Finite-size gap criteria for a 6-state chain with a matrix-product ground state

On an infinite chain with the states |0⟩, |1⟩, |2⟩, |3⟩, |4⟩, |5⟩, Ω has amplitudes ⋯A(s₁)A(s₂)⋯, where
A(0) = [[0,2,0], [0,0,0], [0,0,0]]
A(1) = [[2,0,0], [0,0,0], [0,0,0]]
A(2) = [[0,0,0], [0,0,2], [0,0,0]]
A(3) = [[0,0,1], [−2,0,0], [0,1,0]]
A(4) = [[0,1,0], [0,0,0], [−1,0,0]]
A(5) = [[0,0,0], [0,0,0], [0,0,2]]
In H = Σhᵢ, each h projects 2 adjacent sites on the kernel of their density matrix in Ω. Bound the bulk gap Δ.

All bounds are rounded outwards (lower ones down, upper ones up). The percentage width comes from the printed bounds.

The entries of A(s₁)A(s₂) give the 2-site states that occur in Ω:
(1,1): −4|03⟩ + 4|11⟩ − |34⟩ − 2|43⟩
(1,2): 4|10⟩ + 2|14⟩ + |33⟩
(1,3): 4|02⟩ + 2|13⟩ + 2|35⟩ + 2|42⟩
(2,1): −2|24⟩ − 4|31⟩
(2,2): 2|23⟩ − 4|30⟩ − 2|34⟩
(2,3): 4|25⟩ − 2|33⟩
(3,1): −2|33⟩ − 2|41⟩ − 2|54⟩
(3,2): −2|40⟩ − |44⟩ + 2|53⟩
(3,3): 2|32⟩ − |43⟩ + 4|55⟩
They span 9 of 36 dimensions. Products of length 2 span all 3×3 matrices and 3 sites have exactly 9 zero-energy states. So on any longer stretch those differ only by their end indices, and Ω is the infinite chain's only one. The range of h is the orthogonal complement, spanned by these vectors:
|00⟩; |01⟩; |04⟩; |05⟩; |12⟩; |15⟩; |20⟩; |21⟩; |22⟩; |45⟩; |50⟩; |51⟩; |52⟩
|13⟩ − |35⟩; |13⟩ − |42⟩; |02⟩ − |35⟩ − |42⟩
|03⟩ + |11⟩; 2|23⟩ + |30⟩; 2|32⟩ − |55⟩; |03⟩ − |32⟩ − 2|43⟩; |03⟩ + 2|30⟩ − 4|34⟩
|41⟩ − |54⟩; |10⟩ − 2|14⟩; |14⟩ − |25⟩ − 2|33⟩ + |41⟩ + |54⟩
2|24⟩ − |31⟩
|40⟩ + |53⟩; |40⟩ − 2|44⟩

H² is H plus anticommutators, and only those of overlapping terms can be negative. Projectors obey {h₁,h₂} ≥ −c(h₁ + h₂), where c² is the largest eigenvalue x < 1 of h₁h₂. Its distinct blocks with such an x above 0:
On the 61 states connected to |002⟩ h₁ and h₂ have ranks 43 and 44; x = 0.432
On the 58 states connected to |003⟩ h₁ and h₂ have ranks 40 and 40; x = 0.476
On the 50 states connected to |010⟩ h₁ and h₂ have ranks 34 and 33; x = 0.591
On the 5 states connected to |021⟩ h₁ and h₂ have ranks 4 and 4; (35x − 4)(x − 1)³ = 0; x = 4/35
So c ≤ 0.769: H² ≥ (1 − 2c)H has coefficient −0.538 and fails.

Finite-size criteria. Let εₘ be the least nonzero level of m consecutive terms. Here ε₃ ≥ 0.2487, so for weights wⱼ the translates of (Σwⱼhⱼ)² sum to at least ε₃(Σwⱼ)²H/3, by Cauchy–Schwarz. That sum counts the products of terms n apart with weight qₙ = Σwⱼwⱼ₊ₙ. Compared with q₁H², it lacks only products of commuting terms, which are ≥ 0, and h² = h bounds its excess.
Knabe's flat weights: w = (1, 1, 1), q = (3, 2, 1), so 2H² + H ≥ (3²/3)·0.2487H, which is empty unless ε₃ > 1/3.
Gosset and Mozgunov's j(m + 1 − j): w = (3, 4, 3), q = (34, 24, 9), so 24H² + 10H ≥ (10²/3)·0.2487H, which is empty unless ε₃ > 3/10.

The transfer map E(X) = ΣA(s)XA(s)ᵀ is [[4,5,1], [4,0,4], [1,1,4]] on X₁₁,X₂₂,X₃₃ and [[0,0,−2], [−2,0,0], [−1,1,0]] on X₁₂,X₂₃,X₃₁ (likewise transposed). From (x + 3)(x − 2)²(x − 3)(x − 8)(x² + 2x + 2)² = 0 its top eigenvalue is λ = 8, with left eigenvector L = diag(4, 3, 4) and right R = diag(7, 5, 3). The next in modulus is 3, so the correlation length is 1.02.

One site has density matrix [[20,0,0,0,10,0], [0,28,0,0,0,0], [0,0,9,0,0,0], [0,0,0,29,0,0], [10,0,0,0,12,0], [0,0,0,0,0,12]]/110. A single mode Σₓe^(ikx)(Oₓ − ⟨O⟩)Ω is orthogonal to Ω, so Δ is at most its energy f/S, where f and S are the Fourier sums over all x of ⟨O₀†HOₓ⟩ and of the connected Cₓ = ⟨O₀†Oₓ⟩. Cₓ and S come from unrounded values. The 9 best distinct bounds from the |s⟩⟨t|, with k the best multiple of π/2 or π/3 for each O:
O | ⟨O⟩ | C₀, C₁, C₂ | f | k | S | Δ ≤
|0⟩⟨0| | 2/11 | 18/121, −4/121, 3/242 | 0.1504 | π | 14/55 | 0.591
|1⟩⟨1| | 14/55 | 574/3025, 189/3025, −7/6050 | 0.1977 + 0.1434 cos k | 2π/3 | 0.1448 | 0.871
|1⟩⟨4| | 0 | 6/55, 0, 7/880 | 0.140 + (5/3168) cos k | π | 862/6875 | 1.11
|2⟩⟨2| | 9/110 | 0.0751, −81/12100, −0.00158 | 0.0695 | π | 0.0870 | 0.799
|3⟩⟨1| | 0 | 14/55, 0, 7/880 | 0.241 | 0 | 0.275 | 0.877
|3⟩⟨2| | 0 | 9/110, 0, 9/3520 | 0.1026 | 0 | 399/4510 | 1.16
|3⟩⟨3| | 29/110 | 0.194, −0.0218, 0.00919 | 0.229 + 0.0124 cos k | π | 0.266 | 0.815
|3⟩⟨4| | 0 | 6/55, 7/440, 1/704 | 0.1175 + 0.01758 cos k | 0 | 329/2255 | 0.926
|5⟩⟨5| | 6/55 | 294/3025, 129/3025, 93/6050 | 0.07587 + 0.02554 cos k | 0 | 0.2322 | 0.437
Optimizing a plane wave of one tensor B that replaces the A's on 1, 2 sites (45, 270 parameters, 0.3 s) gives Δ ≤ 0.270, 0.245 at k = π.

The lower bounds from each length follow, but no length makes a finite-size criterion positive. A semidefinite program also finds a γ for which H² − γH splits into positive m-term pieces and positive distant products, so Δ ≥ γ.
m | largest matrix | εₘ ≥ | unknowns in the program | γ | seconds
2 | 61 | 0.2313 | 44 | fails (≈ −0.13) | 0.2
3 | 400 | 0.2487 | 4440 | 0.209 | 48

So 0.209 ≤ Δ ≤ 0.245, a width of 15% of the upper bound.